Bounds along a uniform stretch of BeH₃⁵⁺ (centred triangle)

Two electrons move in the continuum around fixed nuclei: H(1), H(2) and H(3) form an equilateral triangle, at a distance R from Be at its centre. In atomic units Ĥ = h₁ + h₂ + 1/r₁₂ + 13.7320…/R, with h = −∇²/2 − 4/r_Be − 1/r_H(1) − 1/r_H(2) − 1/r_H(3), and the last term of Ĥ is the Coulomb energy among the centres. The point group is D3h, with Be at (0, 0, 0)R, H(1) at (1.00, 0, 0)R, H(2) at (−0.50, 0.87, 0)R and H(3) at (−0.50, −0.87, 0)R. Enclose the lowest singlet and triplet at R = 0.8, 1.25 and 2.5, and the two-electron levels between those sizes.

Bounds are rounded outwards (lower ones down, upper ones up), with a²L rounded down and the tangents' coefficients up. Gaps come from the printed numbers.

Certified lower bounds on the lowest few levels of h are:

R | 1a₁′ | 1e′ | 2a₁′ | 1a₂″
0.8 | −11.741 | −5.230 | −4.567 | −4.581
1.25 | −10.402 | −4.432 | −4.189 | −3.972
2.5 | −9.205 | −3.251 | −3.225 | −3.134

The electrons' repulsion is positive, so filling those levels gives a lower bound, called bare. Bazley's bound restores part of the repulsion, by the Cauchy–Schwarz inequality 1/r₁₂ ≥ (Q r₁₂ Q)⁻¹ on a set Q of orbital pairs. Correlated Gaussians give the upper bound. If that lies below Bazley's bound ρ on the next level of the same symmetry (or a later one, if several are treated together), their residual, weighted by the inverse kinetic energy, gives a third lower bound (Temple and Lehmann). The lowest singlet has no node and so is totally symmetric, while for other spins the lower bounds are taken over every symmetry and Gaussians are tried in the likeliest. The leading configurations' weights are uncertified. These first tables omit the Coulomb energy among the centres, and give in brackets the gap to the upper bound as a share of the trial function's mean electron repulsion W.

R | lowest singlet found | W | bare | Bazley | ρ | best enclosure
0.8 | ¹A₁′ (1a₁′)² 98% | 2.229 | −23.482 | −21.273 (7.4%) | −15.192 | [−21.10756301, −21.10755333] (0.00043%)
1.25 | ¹A₁′ (1a₁′)² 98% | 2.190 | −20.804 | −18.659 (9.1%) | −13.632 | [−18.45876997, −18.45876265] (0.00033%)
2.5 | ¹A₁′ (1a₁′)² 98% | 2.191 | −18.410 | −16.279 (10%) | −11.669 | [−16.05566409, −16.05566056] (0.00016%)

R | lowest triplet found | W | bare | Bazley | ρ | best enclosure
0.8 | ³E′ 1a₁′ 1e′ 99% | 1.049 | −16.971 | −15.896 (1.4%) | −13.841 | [−15.881669, −15.881365] (0.029%)
1.25 | ³E′ 1a₁′ 1e′ 98% | 0.890 | −14.834 | −13.912 (1.6%) | −12.443 | [−13.898480, −13.898124] (0.040%)
2.5 | ³A₁′ 1a₁′ 2a₁′ 96% | 0.640 | −12.456 | −11.747 (2.0%) | −10.935 | [−11.734345, −11.734213] (0.021%)

The other symmetries are above −13.780 at R = 1.25 and above −11.659179 at 2.5, so ³E′ and ³A₁′ cross between those sizes.

R | triplet − singlet with Bazley's bounds | with the best
0.8 | [5.21155333, 5.391635] | [5.22588433, 5.22619801]
1.25 | [4.54676265, 4.760876] | [4.56028265, 4.56064597]
2.5 | [4.30866056, 4.544787] | [4.32131556, 4.32145109]

Scaling lengths by R turns R²Ĥ into a kinetic energy plus R times a fixed potential, so for the total energy R²E is concave. At each size a, adding the centres' unrounded energy gives totals L ≤ E ≤ U. Chords of a²L bound R²E from below, and the trial function, of kinetic energy T, gives the tangent a²T + a(U − T)R from above. U is raised by 0.0001, which covers the rounding of T for R ≥ a/2.

a | singlet [L, U] | T | a²L | tangent | halfway to the next size
0.8 | [−3.9425, −3.9423] | 13.9878 | −2.5232 | 8.9522 − 14.3440R | E(1.025) ∈ [−6.8, −5.4]
1.25 | [−7.4732, −7.4730] | 13.6568 | −11.6769 | 21.3388 − 26.4122R | E(1.875) ∈ [−11.1, −8.0]
2.5 | [−10.5629, −10.5627] | 13.6550 | −66.0182 | 85.3438 − 60.5442R | —

a | triplet [L, U] | T | a²L | tangent | halfway to the next size
0.8 | [1.2833, 1.2838] | 10.9665 | 0.8213 | 7.0186 − 7.7461R | E(1.025) ∈ [−1.78, −0.89]
1.25 | [−2.9129, −2.9123] | 9.9420 | −4.5515 | 15.5344 − 16.0678R | E(1.875) ∈ [−6.2, −4.1]
2.5 | [−6.2416, −6.2412] | 9.3071 | −39.0100 | 58.1694 − 38.8707R | —